Anderson's cluster bound for the Ising model in a tilted field on the infinite kagome lattice

Each site is bonded to its four nearest neighbours. With Pauli matrices, H = Σ J ZᵢZⱼ − Σ h Xᵢ − Σ b Zᵢ. Enclose the ground-state energy per site, e₀, for
  J = −1; h = 5; b = 1

Bounds are rounded outwards (lower ones down, upper ones up). Percentages come from the rounded numbers as printed.

The lattice contains a bow tie, with bonds 1–2, 1–3, 2–3, 3–4, 3–5, 4–5. Let K be the same model on this cluster, with J = −2; h = 10 on site 3 and 5 elsewhere; b = 2 on site 3 and 1 elsewhere. Its couplings total ΣJ = −12, Σh = 30, Σb = 6, which is what H has for 6 sites, counting half of each bond at a site. The lattice's symmetries reach every site and every bond, so all copies of K add up to a multiple of H. Hence e₀ is at least K's lowest level divided by that number of sites.

No off-diagonal element is positive, so by Perron–Frobenius some ground state is nonnegative and has every symmetry. Up to the site permutations (1 4 2 5) and (1 2), the amplitudes (with their weights) are ψ₁ on ↑↑↑↑↑ (1), ψ₂ on ↓↑↑↑↑ (4), ψ₃ on ↑↑↓↑↑ (1), ψ₄ on ↓↓↑↑↑ (2), ψ₅ on ↓↑↓↑↑ (4), ψ₆ on ↓↑↑↓↑ (4), ψ₇ on ↓↓↓↑↑ (2), ψ₈ on ↓↓↑↓↑ (4), ψ₉ on ↓↑↓↓↑ (4), ψ₁₀ on ↓↓↓↓↑ (4), ψ₁₁ on ↓↓↑↓↓ (1), ψ₁₂ on ↓↓↓↓↓ (1). The weight w counts the configurations that share an amplitude. K is symmetric for the squared norm Σ wψ², and ⟨K⟩ = Σ wψ(Kψ)/Σ wψ². On the amplitudes, K acts as
  (Kψ)₁ = −18ψ₁ − 20ψ₂ − 10ψ₃
  (Kψ)₂ = −5ψ₁ − 8ψ₂ − 5ψ₄ − 10ψ₅ − 10ψ₆
  (Kψ)₃ = −10ψ₁ + 2ψ₃ − 20ψ₅
  (Kψ)₄ = −10ψ₂ − 6ψ₄ − 10ψ₇ − 10ψ₈
  (Kψ)₅ = −10ψ₂ − 5ψ₃ + 4ψ₅ − 5ψ₇ − 10ψ₉
  (Kψ)₆ = −10ψ₂ + 2ψ₆ − 10ψ₈ − 10ψ₉
  (Kψ)₇ = −10ψ₄ − 10ψ₅ − 2ψ₇ − 10ψ₁₀
  (Kψ)₈ = −5ψ₄ − 10ψ₆ + 4ψ₈ − 10ψ₁₀ − 5ψ₁₁
  (Kψ)₉ = −10ψ₅ − 10ψ₆ + 6ψ₉ − 10ψ₁₀
  (Kψ)₁₀ = −5ψ₇ − 10ψ₈ − 10ψ₉ − 5ψ₁₂
  (Kψ)₁₁ = −20ψ₈ + 6ψ₁₁ − 10ψ₁₂
  (Kψ)₁₂ = −20ψ₁₀ − 10ψ₁₁ − 6ψ₁₂
For any positive ψ, the lowest level is a weighted average of the entry-by-entry ratios Kψ/ψ, as the overlap of ψ with that nonnegative ground state shows. So the least ratio is a lower bound (Barta). ψ = (95, 48, 44, 36, 28, 25, 27, 19, 19, 19, 15, 20) gives Kψ = (−3110, −1569, −1422, −1156, −913, −810, −884, −619, −606, −615, −490, −650), so e₀ ≥ (−884/27)/6 = −442/81 ≥ −5.4568.

For an upper bound, give every site the unnormalized amplitudes (7, 4) on ↑, ↓, with ⟨Z⟩ = 33/65 and ⟨X⟩ = 56/65. With 2 bonds per site, e₀ ≤ −2·(33/65)·(33/65) − 5·(56/65) − 33/65 ≤ −5.3308.

Hence −5.4568 ≤ e₀ ≤ −5.3308, a gap of 2.4% of the trial energy's depth below the spectrum's mean (at 0).